Three Coulomb attractions of strengths 3, 2 and 2 between masses 1, 4 and ∞

In the 3D continuum (ħ = 1), three particles with masses 1, 4 and ∞ have
H = p₁²/2 + p₂²/8 − 3/r₁₂ − 2/r₁₃ − 2/r₂₃.
E is the bottom of the spectrum, with particle 3 fixed.

Final and intermediate bounds are rounded outwards (lower ones down, upper ones up), with their coefficients rounded in the safe direction and the minima after the result to the nearest. Gaps come from the printed bounds.

1. Pairs. If the momentum k is conjugate to a separation r, then ak² − g/r is a hydrogen atom, so at least −g²/(4a). A sum of such terms is at least the sum of their minima. If each particle splits its kinetic energy equally among its pairs, they get a = 5/16, 1/4, 1/16, and E ≥ −(9/(5/16) + 4/(1/4) + 4/(1/16))/4 = −27.2.

2. Better shares. Each of these momenta is conjugate to its pair's separation, and is squared using p₃ as a name for −p₁ − p₂:
k₁₂ = 5p₁/6 − p₂/6, k₁₂² = 5p₁²/6 + p₂²/6 − 5p₃²/36
k₁₃ = 0.93p₁ − 0.07p₃, k₁₃² = 0.93p₁² − 0.0651p₂² + 0.07p₃²
k₂₃ = 2p₂/3 − p₃/3, k₂₃² = −2p₁²/9 + 2p₂²/3 + p₃²/3
The kinetic energy is at least 0.383k₁₂² + 0.221k₁₃² + 0.113k₂₃², term by term:
p₁²: (5/6)·0.383 + 0.93·0.221 − (2/9)·0.113 ≤ 1/2
p₂²: (1/6)·0.383 − 0.0651·0.221 + (2/3)·0.113 ≤ 1/8
p₃²: −(5/36)·0.383 + 0.07·0.221 + (1/3)·0.113 ≤ 0
So E ≥ −(9/0.383 + 4/0.221 + 4/0.113)/4 ≥ −19.25.

3. Local energy. The positive ψ = exp(−2.4r₁₂ − 2r₁₃ − 8r₂₃) cancels every 1/r, and by Barta's inequality E is at least the least value of
Hψ/ψ = −3.6 − 2 − 8 − 4.8·cos θ₁ − 4.8·cos θ₂,
where θᵢ is the triangle's angle at i. The cosine terms are largest on a line with particle 3 in the middle, where they give 4.8 + 4.8 = 9.6. So E ≥ −23.2.

4. A trial state. Any state's mean energy bounds E from above. Put r₁₂ = x + y, r₁₃ = x + z, r₂₃ = y + z, with volume r₁₂r₁₃r₂₃ dx dy dz. For the weight exp(−αx − βy − γz), let Π = αβγ. In units of 1/Π³, the overlap (the integral of 1) is 2(α + β + γ)(αβ + αγ + βγ) − 4Π, and the integral of 1/r₁₂ is 2α²β² + (α + β + γ)Π. By parts, ψ = e^(−F) has ⟨p²⟩ = ⟨∇²F⟩/2. Take ψ = exp(−r₁₂/2 − r₁₃ − 3r₂₃).
ψ² has (α, β, γ) = (3, 7, 8), Π = 168 and overlap 2·18·101 − 4·168 = 2964. 1/r₁₂ gives 2·21² + 3024 = 3906, 1/r₁₃ gives 2·24² + 3024 = 4176 and 1/r₂₃ gives 2·56² + 3024 = 9296.
Then p₁² gives (1/2)·3906 + 4176 = 6129 and p₂² gives (1/2)·3906 + 3·9296 = 29841. The kinetic energy is (1/2)·6129 + (1/8)·29841 = 54357/8 and the net attraction is 3·3906 + 2·4176 + 2·9296 = 38662.
Multiplying the exponents by λ gives ⟨H⟩ ≤ 2.2924λ² − 13.043λ. At λ ≈ 2.845, E ≤ −13.043²/(4·2.2924) ≤ −18.55.

Result: −19.25 ≤ E ≤ −18.55. Relative to the trial state's total binding, 18.55, the gaps are 46.6% (equal shares), 3.8% (tuned shares) and 25.1% (local energy). A large basis gives −18.65 (uncertified), 0.6 above the lower bound and 0.1 below the upper.

In the trial state at λ = 2.845, ⟨p₁²⟩ ≈ 16.737, ⟨p₂²⟩ ≈ 81.489 and ⟨p₃²⟩ ≈ 87.560. The pair terms of step 2 then average:
12: 0.383·15.368 − 3·3.7492 ≈ −5.36, against the minimum −5.87
13: 0.221·16.390 − 2·4.0083 ≈ −4.39, against the minimum −4.52
23: 0.113·79.793 − 2·8.9228 ≈ −8.83, against the minimum −8.85

Second case. Three particles with masses 1, 4 and ∞ have
H = p₁²/2 + p₂²/8 − 3/r₁₂ − 3/r₁₃ − 4/r₂₃.

1. Pairs. If each particle splits its kinetic energy equally among its pairs, they get a = 5/16, 1/4, 1/16, and E ≥ −(9/(5/16) + 9/(1/4) + 16/(1/16))/4 = −80.2.

2. Better shares. Each of these momenta is conjugate to its pair's separation, and is squared using p₃ as a name for −p₁ − p₂:
k₁₂ = 0.9p₁ − p₂/10, k₁₂² = 0.9p₁² + p₂²/10 − 0.09p₃²
k₁₃ = p₁, k₁₃² = p₁²
k₂₃ = 0.8p₂ − p₃/5, k₂₃² = −0.16p₁² + 0.8p₂² + p₃²/5
The kinetic energy is at least 25k₁₂²/92 + 0.275k₁₃² + 45k₂₃²/368, term by term:
p₁²: 0.9·(25/92) + 0.275 − 0.16·(45/368) = 1/2
p₂²: 0.1·(25/92) + 0.8·(45/368) = 1/8
p₃²: −0.09·(25/92) + 0.2·(45/368) = 0
So E ≥ −(9/(25/92) + 9/0.275 + 16/(45/368))/4 ≥ −49.18.

3. Local energy. The positive ψ = exp(−2.4r₁₂ − 3r₁₃ − 16r₂₃) cancels every 1/r, and by Barta's inequality E is at least the least value of
Hψ/ψ = −3.6 − 9/2 − 32 − 7.2·cos θ₁ − 9.6·cos θ₂,
where θᵢ is the triangle's angle at i. The cosine terms are largest on a line with particle 3 in the middle, where they give 9.6 + 7.2 = 16.8. So E ≥ −56.9.

4. A trial state. Take ψ = exp(−r₁₂/2 − 3r₁₃/2 − 11r₂₃/2).
ψ² has (α, β, γ) = (4, 12, 14), Π = 672 and overlap 2·30·272 − 4·672 = 13632. 1/r₁₂ gives 2·48² + 20160 = 24768, 1/r₁₃ gives 2·56² + 20160 = 26432 and 1/r₂₃ gives 2·168² + 20160 = 76608.
Then p₁² gives (1/2)·24768 + (3/2)·26432 = 52032 and p₂² gives (1/2)·24768 + (11/2)·76608 = 433728. The kinetic energy is (1/2)·52032 + (1/8)·433728 = 80232 and the net attraction is 3·24768 + 3·26432 + 4·76608 = 460032.
Multiplying the exponents by λ gives ⟨H⟩ ≤ 5.8856λ² − 33.746λ. At λ ≈ 2.867, E ≤ −33.746²/(4·5.8856) ≤ −48.37.

Result: −49.18 ≤ E ≤ −48.37. Relative to the trial state's total binding, 48.37, the gaps are 65.8% (equal shares), 1.7% (tuned shares) and 17.6% (local energy). A large basis gives −48.50 (uncertified).

Since ⟨k²⟩ ≥ ⟨1/r⟩², step 2 also shows that the true ground state has Σ a(⟨1/r⟩ − g/(2a))² ≤ 49.18 − 48.37 = 0.81. Hence
⟨1/r₁₂⟩ lies within √(0.81/(25/92)) of 3/(2·(25/92)), so between 3.79 and 7.25; the trial state has 5.21.
⟨1/r₁₃⟩ lies within √(0.81/0.275) of 3/(2·0.275), so between 3.73 and 7.18; the trial state has 5.56.
⟨1/r₂₃⟩ lies within √(0.81/(45/368)) of 4/(2·(45/368)), so between 13.7 and 19.0; the trial state has 16.1.

Third case. Three particles with masses 1, 4 and ∞ have
H = p₁²/2 + p₂²/8 − 3/r₁₂ − 6/r₁₃ − 2/r₂₃.

1. Pairs. If each particle splits its kinetic energy equally among its pairs, they get a = 5/16, 1/4, 1/16, and E ≥ −(9/(5/16) + 36/(1/4) + 4/(1/16))/4 = −59.2.

2. Better shares. Each of these momenta is conjugate to its pair's separation, and is squared using p₃ as a name for −p₁ − p₂:
k₁₂ = 2p₁/3 − p₂/3, k₁₂² = 2p₁²/3 + p₂²/3 − 2p₃²/9
k₁₃ = 0.9p₁ − p₃/10, k₁₃² = 0.9p₁² − 0.09p₂² + p₃²/10
k₂₃ = 0.9p₂ − p₃/10, k₂₃² = −0.09p₁² + 0.9p₂² + p₃²/10
The kinetic energy is at least 0.224k₁₂² + 0.399k₁₃² + 0.0958k₂₃², term by term:
p₁²: (2/3)·0.224 + 0.9·0.399 − 0.09·0.0958 ≤ 1/2
p₂²: (1/3)·0.224 − 0.09·0.399 + 0.9·0.0958 ≤ 1/8
p₃²: −(2/9)·0.224 + 0.1·0.399 + 0.1·0.0958 ≤ 0
So E ≥ −(9/0.224 + 36/0.399 + 4/0.0958)/4 ≥ −43.04.

3. Local energy. The positive ψ = exp(−2.4r₁₂ − 6r₁₃ − 8r₂₃) cancels every 1/r, and by Barta's inequality E is at least the least value of
Hψ/ψ = −3.6 − 18 − 8 − 14.4·cos θ₁ − 4.8·cos θ₂,
where θᵢ is the triangle's angle at i. The cosine terms are largest on a line with particle 3 in the middle, where they give 14.4 + 4.8 = 19.2. So E ≥ −48.8.

4. A trial state. Take ψ = exp(−r₁₂/2 − 2r₁₃ − 3r₂₃).
ψ² has (α, β, γ) = (5, 7, 10), Π = 350 and overlap 2·22·155 − 4·350 = 5420. 1/r₁₂ gives 2·35² + 7700 = 10150, 1/r₁₃ gives 2·50² + 7700 = 12700 and 1/r₂₃ gives 2·70² + 7700 = 17500.
Then p₁² gives (1/2)·10150 + 2·12700 = 30475 and p₂² gives (1/2)·10150 + 3·17500 = 57575. The kinetic energy is (1/2)·30475 + (1/8)·57575 = 179475/8 and the net attraction is 3·10150 + 6·12700 + 2·17500 = 141650.
Multiplying the exponents by λ gives ⟨H⟩ ≤ 4.1392λ² − 26.134λ. At λ ≈ 3.157, E ≤ −26.134²/(4·4.1392) ≤ −41.25.

Result: −43.04 ≤ E ≤ −41.25. Relative to the trial state's total binding, 41.25, the gaps are 43.5% (equal shares), 4.3% (tuned shares) and 18.3% (local energy). A large basis gives −41.40 (uncertified).

Since ⟨k²⟩ ≥ ⟨1/r⟩², step 2 also shows that the true ground state has Σ a(⟨1/r⟩ − g/(2a))² ≤ 43.04 − 41.25 = 1.79. Hence
⟨1/r₁₂⟩ lies within √(1.79/0.224) of 3/(2·0.224), so between 3.86 and 9.53; the trial state has 5.91.
⟨1/r₁₃⟩ lies within √(1.79/0.399) of 6/(2·0.399), so between 5.40 and 9.64; the trial state has 7.40.
⟨1/r₂₃⟩ lies within √(1.79/0.0958) of 2/(2·0.0958), so between 6.1 and 14.8; the trial state has 10.2.